Combining N-representability conditions on a budget: 9 electrons in 7 orbitals of the radical cation of cis-dichloroethylene with its C3–Cl4 bond stretched to 2.60 Å

C₂H₂Cl₂⁺, the radical cation of cis-dichloroethylene (SMILES Cl/C=C\Cl, with its heavy atoms numbered from the left), with its C3–Cl4 bond stretched from 1.66 to 2.60 Å. It lies in the xy plane. Bond lengths in Å: Cl1–C2 1.66; C2–C3 1.38. We keep 9 electrons in 7 atom-centred combinations of ROHF/6-31G orbitals of the doublet, and freeze the other 38. They are 1 = pz(Cl1), 2 = pz(C2), 3 = p(Cl4), 4 = pz(Cl4), 5 = sp(C3→Cl4), 6 = p(Cl4→C3), 7 = pz(C3).

H = Σ h_pq E_pq + ½ Σ (pq|rs)(E_pq E_rs − δ_qr E_ps), where E_pq = a_p†a_q + b_p†b_q, and a and b annihilate up and down electrons. Our bounds are for this finite model, defined by these rounded integrals, with h_pq = h_qp, (pq|rs) = (qp|rs) = (rs|pq) and all others zero. All energies are in millihartree.
h11 = −2315, h22 = −2284, h33 = −3226, h44 = −3222, h55 = −2815, h66 = −3266, h77 = −2552, h12 = −94, h14 = −1, h17 = 1, h24 = −1, h27 = −118, h35 = 6, h36 = 9, h47 = −9, h56 = −73
(11|11) = 547, (11|22) = 281, (11|33) = 136, (11|44) = 134, (11|55) = 189, (11|66) = 141, (11|77) = 185, (22|22) = 635, (22|33) = 144, (22|44) = 143, (22|55) = 301, (22|66) = 160, (22|77) = 324, (33|33) = 538, (33|44) = 479, (33|55) = 228, (33|66) = 471, (33|77) = 193, (44|44) = 539, (44|55) = 227, (44|66) = 471, (44|77) = 194, (55|55) = 655, (55|66) = 267, (55|77) = 554, (66|66) = 524, (66|77) = 220, (77|77) = 624
(12|12) = 2, (25|25) = 1, (27|27) = 4, (34|34) = 30, (35|35) = 1, (36|36) = 30, (46|46) = 30, (56|56) = 6, (57|57) = 48, (67|67) = 1
(11|12) = −1, (11|14) = −1, (11|17) = 2, (11|27) = −2, (11|35) = −2, (11|36) = −4, (11|56) = 1, (22|12) = −6, (22|17) = 1, (22|27) = −10, (22|35) = −2, (22|36) = −2, (22|47) = −1, (22|56) = −4, (33|17) = 1, (33|24) = 1, (33|27) = −1, (33|47) = −2, (33|56) = −6, (44|17) = 1, (44|24) = 1, (44|27) = −1, (44|47) = −2, (44|56) = −6, (55|12) = −2, (55|17) = 3, (55|27) = −10, (55|47) = −1, (55|56) = −3, (66|17) = 1, (66|24) = 1, (66|27) = −2, (66|47) = −1, (66|56) = −3, (77|12) = −3, (77|17) = 3, (77|27) = −8, (77|47) = −4, (77|56) = −8
(25|57) = −3, (26|57) = 1, (27|56) = 1, (35|36) = −1, (45|46) = −1, (45|57) = 1, (46|57) = 4, (46|67) = 1, (47|56) = 1

What is the best lower bound on the energy E of the lowest doublet that we can find, if the conditions that we add to P, Q and G may cost 3000 in all? The variational 2-RDM (two-electron reduced density matrix) lower bound, or bootstrap, is a semidefinite program. Its unknowns are the one- and two-body moments (expectation values), and it minimizes ⟨H⟩ under conditions that the true state meets. The moments that it finds, the minimizer, need not be those of any state. They can be taken real, and averaged over spin rotations and the changes of orbitals' signs that leave H unchanged. For an open shell, averaging over rotations makes the program smaller but the bound weaker. We start with the sum rules ⟨N⟩ = 9, ⟨E_pq N⟩ = 9⟨E_pq⟩ and ⟨S²⟩ = ¾, and with ⟨O†O⟩ ≥ 0 for every O that removes two electrons (the P condition), adds two (Q) or moves one (G).

For orbital 1, say, α1 = a1†a1, β1 = b1†b1, α1′ = 1 − α1, n1 = E11, m1 = 2 − n1, q1 = n1 − 1, S1 is its spin, and z1 and s1 project on zero and single occupation. A configuration lists the number of electrons in each orbital. The upper bound comes from a truncated configuration-interaction (CI) trial state, here multireference CISD (up to two electrons moved from 2022111 or 2122110), at −16382.622. Its main configurations, with their weights rounded down, are 2022111 28.2%, 2122110 22.9%, 1122111 19.8%, 1222110 6.0%, 2122200 5.1%, 2022201 3.5%. We build several such states with the help of full CI, which is affordable here, and pick one with a small error. Full CI also guides the search, by showing how much is left to gain. Numbers are computed in floating point unless they are called proved. Proved bounds are rounded outwards. Unproved energies and gains can be off by 1 in their last digit, as we round them so that they add up. Working uses the printed numbers, an expectation value given without working uses the unrounded moments, and a 0 may be a small number rounded.

P, Q and G give −16401.075, which leaves a gap of 18.453. We show a few of the moments, rounded, in units of 10⁻³. We mostly pick ones that differ a lot from the trial state's, or that a test below depends on.
moment | meaning | trial state | minimizer
m4 | holes in pz(Cl4) | 20 | 213
s2 | pz(C2) singly occupied | 555 | 610
s6 | p(Cl4→C3) singly occupied | 795 | 712
q2q7 | excess electrons in pz(C2) times excess electrons in pz(C3) | −92 | −133
S2·S7 | spin correlation of pz(C2) and pz(C3) | −98 | −190
S6·S7 | spin correlation of p(Cl4→C3) and pz(C3) | −86 | −92
E72 | an electron from pz(C2) to pz(C3) | 539 | 592
Against the trial state, the minimizer changes the terms of H that move no electrons by −4.27. Among the others, it saves most on moving an electron from pz(C2) to pz(C3) (−15.39), then an electron from pz(Cl4) to pz(C3) (−5.15).

Erdahl's T1 condition is ⟨O†O + OO†⟩ ≥ 0 for any sum O of products of three annihilators. The three-body terms cancel. T2 is like T1, but for products of a creator followed by two annihilators. The negative eigenvalues of the whole T1 matrix, over spin orbitals, add up to −353 in those units, with most weight on products of the orbitals 127 (12%), 556 (8%), 567 (8%) and 456 (8%). Those of T2 add up to −1444, led by 6†56 (6%), 7†56 (4%), 5†56 (3%) and 5†57 (3%).

To find the numbered tests, we scan thousands of simple inequalities at the minimizer, and pick a few that it breaks, favouring short ones with a large estimated gain.

(1) X = m1 − q2 − q7, or 4 less the electrons in pz(Cl1), pz(C2) and pz(C3), takes integer values, so X² ≥ X.
⟨X⟩ = ⟨m1 − q2 − q7⟩ = 341 − (−224) − (−240) = 805
⟨X²⟩ = ⟨2 + m1 + 2 z1 − s2 − s7 − 2 m1q2 − 2 m1q7 + 2 q2q7⟩ = 2000 + 341 + 2(3) − 610 − 639 − 2(90) − 2(−54) + 2(−133) = 760
⟨½X(X − 1)⟩ = ½(760) − ½(805) = −22.5, which is impossible. The trial state gives 0.3.

(2) W = 8 S5·S6 + 3 S6·S7 vanishes unless p(Cl4→C3) has an unpaired electron. If only orbital 5 has one too, W ≥ −6, and if only 7 has, W ≥ −9/4. If both have, W is 11/4 in the quartet and −25/4 or ¾ in the doublets. So W ≥ −(25/4) s6.
⟨(25/4) s6 + 8 S5·S6 + 3 S6·S7⟩ = (25/4)(712) + 8(−539) + 3(−92) = −138, which is impossible. The trial state gives 113.

(3) The spin of sp(C3→Cl4) can couple to p(Cl4→C3) only while that holds one electron, and S5·S6 is −¾ in a singlet and ¼ in a triplet. So S5·S6 ≥ −¾ s6.
⟨¾ s6 + S5·S6⟩ = ¾(712) + (−539) = −5, which is impossible. The trial state gives 21.5. Mixing in 5/26.5 ≈ 19% of the trial state would repair it, so alone it can close at most that much of the gap.

(4) An odd number of electrons in pz(Cl1), pz(C2) and pz(C3) leaves a net spin. With Y = m1 − q2 − q7 − 1 and T = S1 + S2 + S7, Y + 2Tz is odd, so its square is at least 1, and averaging over rotations gives 3Y² + 4T² ≥ 3.
⟨Y²⟩ = ⟨3 − m1 + 2 q2 + 2 q7 + 2 z1 − s2 − s7 − 2 m1q2 − 2 m1q7 + 2 q2q7⟩ = 3000 − 341 + 2(−224) + 2(−240) + 2(3) − 610 − 639 − 2(90) − 2(−54) + 2(−133) = 150
⟨T²⟩ = ⟨¾ s1 + ¾ s2 + ¾ s7 + 2 S1·S2 + 2 S1·S7 + 2 S2·S7⟩ = ¾(335) + ¾(610) + ¾(639) + 2(−146) + 2(46) + 2(−190) = 608
⟨3Y² + 4T² − 3⟩ = 3(150) + 4(608) − 3000 = −118, which is impossible. The trial state gives 37.

Braces limit O to some orbitals. Three sets in braces give the orbitals for each of O's three factors. Doublet or quartet limits O to that spin. We can ask that a few orbitals have a positive reduced density matrix, with only the electron numbers and spins that the other orbitals can complete. Its higher moments are new unknowns, shared with any other condition on those orbitals.
A condition's cost is its number of Lagrange multipliers: one for an equation or inequality, and r(r + 1)/2 for each spin block with r rows, which makes 3724 for P, Q and G. Its least eigenvalue is that of its matrix at the current minimizer, in the moments' units, with a row for each distinct product of operators. Its gain is the rise in the bound when we add it and solve again. A density matrix has a row for each allowed state. Higher moments are chosen to make the least eigenvalue as large as possible, even where kept conditions share them.
These are the candidates, each tried on its own. Some come from the tests. The others are of types drawn at random, with any orbitals picked from many choices for a large estimated gain, at this minimizer or at the one with another candidate added.
condition | cost | least eigenvalue | gain
(a) (3) alone | 1 | – | 0.066
(b) (1) alone | 1 | – | 1.274
(c) quartet T2 on {1,2,4,7} | 300 | −6.7 | 1.022
(d) doublet T1 on {1,6}{5,7}{1,2,4,5,6,7} | 528 | −23 | 1.265
(e) T1 on {1,5,7}{2,6,7}{1,2,5,6} | 721 | −21 | 5.121
(f) density matrix of {1,2,5,7} | 847 | −0.54 | 6.769
(g) T1 on {1,2,5,6,7} | 875 | −24 | 5.364
(h) T1 on {2,3,5,6,7} | 875 | −15 | 1.357

Do the gains add? We try some pairs.
conditions | cost | sum of their gains | gain together
(a) and (b) | 2 | 1.340 | 1.274
(a) and (d) | 529 | 1.331 | 1.265
(a) and (e) | 722 | 5.187 | 5.121
(a) and (f) | 848 | 6.835 | 6.769
(a) and (h) | 876 | 1.423 | 1.357
(b) and (d) | 529 | 2.539 | 2.232
(b) and (f) | 848 | 8.043 | 6.769
(b) and (h) | 876 | 2.631 | 2.256
(c) and (e) | 1021 | 6.143 | 5.828
(c) and (g) | 1175 | 6.386 | 6.076
(d) and (f) | 1375 | 8.034 | 7.985
(d) and (g) | 1403 | 6.629 | 5.444
Of these pairs, (b) and (f) overlap most, by 1.274. No pair gains much more than its parts.

These are all the combinations that fit the budget and leave no room for another candidate.
conditions | cost | sum of their gains | gain together
(a), (b), (c), (d), (e) and (f) | 2398 | 15.517 | 8.726
(a), (b), (c), (d), (e) and (g) | 2426 | 14.112 | 6.424
(a), (b), (c), (d), (e) and (h) | 2426 | 10.105 | 6.330
(a), (b), (c), (d), (f) and (g) | 2552 | 15.760 | 8.748
(a), (b), (c), (d), (f) and (h) | 2552 | 11.753 | 8.688
(a), (b), (c), (d), (g) and (h) | 2580 | 10.348 | 6.519
(a), (b), (c), (e), (f) and (g) | 2745 | 19.616 | 8.711
(a), (b), (c), (e), (f) and (h) | 2745 | 15.609 | 8.770
(a), (b), (c), (e), (g) and (h) | 2773 | 14.204 | 6.427
(a), (b), (c), (f), (g) and (h) | 2899 | 15.852 | 8.794
(a), (b), (d), (e), (f) and (g) | 2973 | 19.859 | 8.187
(a), (b), (d), (e), (f) and (h) | 2973 | 15.852 | 8.262
(a), (d), (e), (g) and (h) | 3000 | 13.173 | 5.550
(b), (d), (e), (g) and (h) | 3000 | 14.381 | 5.658
We keep (a), (b), (c), (f), (g) and (h). Adding up the separate gains would have chosen (a), (b), (d), (e), (f) and (g), and lost 0.607.

The gap is now 9.659. What is still wrong with the minimizer? The unit is now 10⁻⁴.
moment | meaning | trial state | minimizer
m4 | holes in pz(Cl4) | 202 | 1461
q6 | excess electrons in p(Cl4→C3) | −264 | 407
s6 | p(Cl4→C3) singly occupied | 7946 | 7460
q5q6 | excess electrons in sp(C3→Cl4) times excess electrons in p(Cl4→C3) | −2033 | −2313
E72 | an electron from pz(C2) to pz(C3) | 5393 | 5641
Against the trial state, the minimizer changes the terms of H that move no electrons by +3.83. Among the others, it saves most on moving an electron from pz(C2) to pz(C3) (−7.38), then an electron from pz(Cl4) to pz(C3) (−5.79).

The negative eigenvalues of T1 add up to −1427, led by 127 (9%), 556 (9%), 456 (8%) and 567 (7%). Those of T2 add up to −6415, led by 6†56 (8%), 5†56 (4%), 4†56 (3%) and 6†67 (3%).

(5) X = q5 + q6, the electrons in sp(C3→Cl4) and p(Cl4→C3) less 2, takes integer values, so X² ≥ X.
⟨X⟩ = ⟨q5 + q6⟩ = −98 + 407 = 309
⟨X²⟩ = ⟨2 − s5 − s6 + 2 q5q6⟩ = 20000 − 7645 − 7460 + 2(−2313) = 269
⟨½X(X − 1)⟩ = ½(269) − ½(309) = −20, which is impossible. The trial state gives 15.

(6) This tests the spins and occupations of sp(C3→Cl4), p(Cl4→C3) and pz(C3) with the T2 operators u = b6†a5a6, v = b7†a5a7 and w = b2†a2a5, writing (u,v) for ⟨u†v + vu†⟩.
(u,u) = ⟨α5α6β6′ + α5′α6′β6⟩ = ⟨½ s6 + ⅔ S5·S6⟩ = ½(7460) + ⅔(−5514) = 54
(v,v) = ⟨α5α7β7′ + α5′α7′β7⟩ = ⟨½ s7 + ⅔ S5·S7⟩ = ½(6086) + ⅔(777) = 3561
(w,w) = ⟨α2β2′α5 + α2′β2α5′⟩ = ⟨½ s2 + ⅔ S2·S5⟩ = ½(5756) + ⅔(14) ≈ 2887
(u,v) = ⟨−a6†b7†b6a7⟩ = ⟨⅔ S6·S7⟩ = ⅔(−960) = −640
(u,w) = ⟨a2†b6†b2a6⟩ = ⟨−⅔ S2·S6⟩ = −⅔(−54) = 36
(v,w) = ⟨a2†b7†b2a7⟩ = ⟨−⅔ S2·S7⟩ = −⅔(−1329) = 886
For O = 11u + 2v − w, (O,O) = 121(54) + 4(3561) + 2887 + 44(−640) − 22(36) − 4(886) = −8831, which is impossible. The trial state gives 4699.

T2′ extends T2 by letting each of its two squares add its own single annihilators, on any of the same orbitals, to O.
Leaving out each addition in turn would lose 0.000, 0.000, 0.609, 2.367, 0.243 and 0.083. So (3), for one, could now be dropped. For comparison, P, Q and G would leave 10.143 with all of T1 at a cost of 6958, or 6.793 with all of T2′ at a cost of 74781.

For the member of the multiplet with Sz = S, which S₊ annihilates, instead of the average over rotations, P, Q and G alone would cost 10675 and leave an energy gap of 11.037.

For the conditions that we kept, the Lagrange multipliers write H as a constant plus terms with nonnegative expectation values (a sum-of-squares certificate, too long to print). Rounding them and the trial state, checking in exact arithmetic and rounding the result outwards proves −16392.282 ≤ E ≤ −16382.622.
Evaluating the certificate in the trial state shows where the remaining gap is, rounded so as to add up: 0.524 in P, 1.471 in Q, 4.897 in G, 0.710 in quartet T2 on {1,2,4,7}, 1.332 in the density matrix of {1,2,5,7}, 0.569 in T1 on {1,2,5,6,7} and 0.156 in T1 on {2,3,5,6,7}. The other conditions have under 0.001 each. Full CI gives −16385.930, so 3.308 of the gap is the trial state's own error.